An electron in a layer with an electric field and a magnetic field: local-energy bounds

In effective atomic units, H = −½ d²/dz² + 0.02z + 0.005(z − 3)² acts in the 1D continuum region 0 < z < 6, with ψ = 0 on both walls. The electric force is 0.02, towards the left wall. A magnetic field B = 0.1 lies in the plane of the walls, and the momentum along them centres its parabola at z = 3. Bound E, the lowest level, from both sides.

Bounds, including intermediate ones, are rounded outwards (lower ones down, upper ones up). Gaps and shortfalls come from the printed numbers.

Since 0.045 − 0.01z + 0.005z² ≥ 0.04, and the lowest level without it is at least 0.137, E ≥ 0.1770.

Put z = 6x and write ψ = f(x). On 0 < x < 1,
  Hf = [−25f″ + (81 − 108x + 324x²)f]/1800.
The boundary conditions are f(0) = 0 and f(1) = 0. If f > 0 inside, E lies between the extremes of the local energy e = Hf/f (Barta). For e to stay finite, f needs f″(0) = 0 and f″(1) = 0.

Degree 4 allows:
  f = x(1 − x)(1 + x − x²) = x − 2x³ + x⁴,
  f′ = 1 − 6x² + 4x³,
  f″ = −12x + 12x²,
  1800·Hf = 381x − 408x² + 162x³ + 297x⁴ − 756x⁵ + 324x⁶,
  e = (127 − 9x + 45x² + 144x³ − 108x⁴)/(600 + 600x − 600x²).
Expand both polynomials in x^j(1 − x)^(4 − j):
j | numerator | denominator | ratio
0 | 127 | 600 | 0.212
1 | 499 | 3000 | 0.166
2 | 780 | 4800 | 0.163
3 | 715 | 3000 | 0.238
4 | 199 | 600 | 0.332
The denominators are positive, so f has no other zero and e is a weighted mean of the ratios. Rows 2 and 4, rounded outwards, prove 0.162 ≤ E ≤ 0.332.

Degree 9 does better:
  f = x(1 − x)(31 + 31x − 27x² − 40x³ + 14x⁴ + 41x⁵ − 32x⁶ + 7x⁷) = 31x − 58x³ − 13x⁴ + 54x⁵ + 27x⁶ − 73x⁷ + 39x⁸ − 7x⁹,
  f′ = 31 − 174x² − 52x³ + 270x⁴ + 162x⁵ − 511x⁶ + 312x⁷ − 63x⁸,
  f″ = −348x − 156x² + 1080x³ + 810x⁴ − 3066x⁵ + 2184x⁶ − 504x⁷,
  1800·Hf = 11211x + 552x² − 21654x³ − 15039x⁴ + 63636x⁵ − 62457x⁶ + 21267x⁷ + 19791x⁸ − 28431x⁹ + 13392x¹⁰ − 2268x¹¹,
  e = (3737 + 3921x − 3297x² − 8310x³ + 12902x⁴ − 7917x⁵ − 828x⁶ + 5769x⁷ − 3708x⁸ + 756x⁹)/(18600 + 18600x − 16200x² − 24000x³ + 8400x⁴ + 24600x⁵ − 19200x⁶ + 4200x⁷).
Expand both polynomials in x^j(1 − x)^(9 − j):
j | numerator | denominator | ratio
0 | 3737 | 18600 | 0.20091
1 | 37554 | 186000 | 0.20190
2 | 162603 | 802200 | 0.20270
3 | 392307 | 1945800 | 0.20162
4 | 584243 | 2909400 | 0.20081
5 | 561880 | 2785200 | 0.20174
6 | 348413 | 1720200 | 0.20254
7 | 135236 | 668400 | 0.20233
8 | 30250 | 150000 | 0.20167
9 | 3025 | 15000 | 0.20167
Rows 4 and 2 prove 0.20081 ≤ E ≤ 0.20270. Subdivision sharpens that to 0.20091 ≤ E ≤ 0.20206, with e least at x = 0.

The next level is Δ ≈ 0.419 higher. Polynomials fitted to flatten e about a numerical solution's energy, checked exactly, give:
degree | lower | upper | gap/Δ | seconds
6 | 0.193 | 0.211 | 0.043 | 0.007
8 | 0.2012 | 0.2024 | 0.0029 | 0.01
10 | 0.201795 | 0.201835 | 9.5e-5 | 0.01
12 | 0.2018139 | 0.2018152 | 3.1e-6 | 0.02
15 | 0.20181457192 | 0.20181457271 | 1.9e-9 | 0.02

At E ≈ 0.2018 the eigenfunction's series begins x − 1.88x³ − 0.36x⁴ + 1.71x⁵, and f/31 begins x − 1.87x³ − 0.419x⁴ + 1.74x⁵. The printed f of degree 9 has ⟨z⟩ ≈ 2.890, against 2.890 for the eigenfunction (both uncertified). Its bounds are 0.0027 Δ apart, while its mean energy is only 3.9e-8 Δ above E (from unrounded values). The comparison bound falls short of the best upper bound by 0.059 Δ (potential's minimum).

The lowest level of H + gz is concave in g, with slope ⟨z⟩. Local-energy bounds put it above 0.2047018 at g = 0.001, above 0.1989218 at g = −0.001 and below 0.2018146 at g = 0. The two chords give 2.8872 ≤ ⟨z⟩ ≤ 2.8928.